The shared proton in HCNHNCH⁺

In HCNHNCH⁺, let x be the part of the nuclei's displacement that changes sign when the proton moves from one N to the other, and y the accompanying part that does not, in mass-weighted units of 0.241 and 0.459 √u Å. In cm⁻¹, on the whole plane,

H = −290 ∂²/∂x² − 79.9 ∂²/∂y² + V(x) + 699(y − x²)², V = 280x² + 160.9x⁴.

The surface was fitted to MP2/def2-TZVPP energies near the valley, for |x| ≤ 1.25 (rms error 6 cm⁻¹); the rounded numbers define H. With other modes frozen and an approximate barrier, its splittings can be far from the molecule's. Bound the lowest levels that are even and odd in x, E₀ and E₁, and δ = E₁ − E₀. All claims are about this model, not about experiment.

Bounds, including intermediate ones and derived ones, are rounded outwards (lower ones down, upper ones up). Percentages and values of δ come from the printed numbers.

The valley y = x² has one minimum, at the centre. At each x, the motion in y is an oscillator with ground energy √(79.9·699) ≥ 236.326. Replacing it by that number lowers H (Brattsev and Epstein's form of the Born–Oppenheimer bound). The remaining −290 d²/dx² + V has certified levels above 362.169 and 1188.031, so E₀ and E₁ are at least 598.495 and 1424.357.

The same oscillator state, f(x)exp(−a(y − x²)²/2) with a = √(699/79.9), gives Born and Huang's upper bounds. Its dependence on x adds 2·290·ax² ≤ 1715.6x² to V, and the levels are at most 1013.757 and 2599.901. Holding the Gaussian at y = 0.26 instead turns V into 47.2524 − 83.48x² + 859.9x⁴, and gives 704.033 and 1813.765.

For a convergent lower bound, set aside 0.1 of the spring as a fixed oscillator:

699(y − x²)² = 69.9(y − 0.26)² + 629.1S² − (69.9/0.9)(x² − 0.26)², S = y − 0.26 − (x² − 0.26)/0.9.

V plus the negative term is about −18732.75 + 2817.39x² + 83.2333(x² − 15)². So H is two oscillators, with quanta 1807.8 and 149.47, plus squares. Bazley and Fox's S² ≥ SPS, with P the projector on products of N states in x, of one parity, and L in y, and the like for the other square, leaves a finite matrix. The upper ends are Ritz values in (N + 1) × (L + 1) states. Past 8 × 6, each row is the tightest on E₀ of three sizes tried.

N × L | E₀ | E₁ | δ | time
3 × 2 | [−6630, 737] | [−4832, 1717] | [−5569, 8347] | 30 ms
4 × 3 | [−2889, 730] | [−1099, 1678] | [−1829, 4567] | 30 ms
6 × 4 | [655, 704] | [1606, 1670] | [902, 1015] | 30 ms
8 × 6 | [680, 695] | [1640, 1658] | [945, 978] | 40 ms
8 × 11 | [690.14, 691.03] | [1653.19, 1653.64] | [962.1, 963.5] | 60 ms
8 × 19 | [690.7589, 690.7637] | [1653.5083, 1653.5104] | [962.7446, 962.7515] | 200 ms

This passes the adiabatic lower bound at 6 × 4. Relative to the zero-point energy 691, that bound is off by 13%, Born and Huang's by 47% and the fixed Gaussian's by 1.9%. For this model of HCNHNCH⁺, the best bounds above give 962.7446 ≤ δ ≤ 962.7515. Differences of one-sided bounds are not bounds: the valley alone gives δ ≈ 825.862 (too low), Born and Huang's state gives δ ≈ 1586.144 (too high) and the fixed Gaussian gives δ ≈ 1109.732 (too high).

Gaps and ratios use the printed bounds unless stated. Intermediate decimals and uncertified values are each rounded from full precision.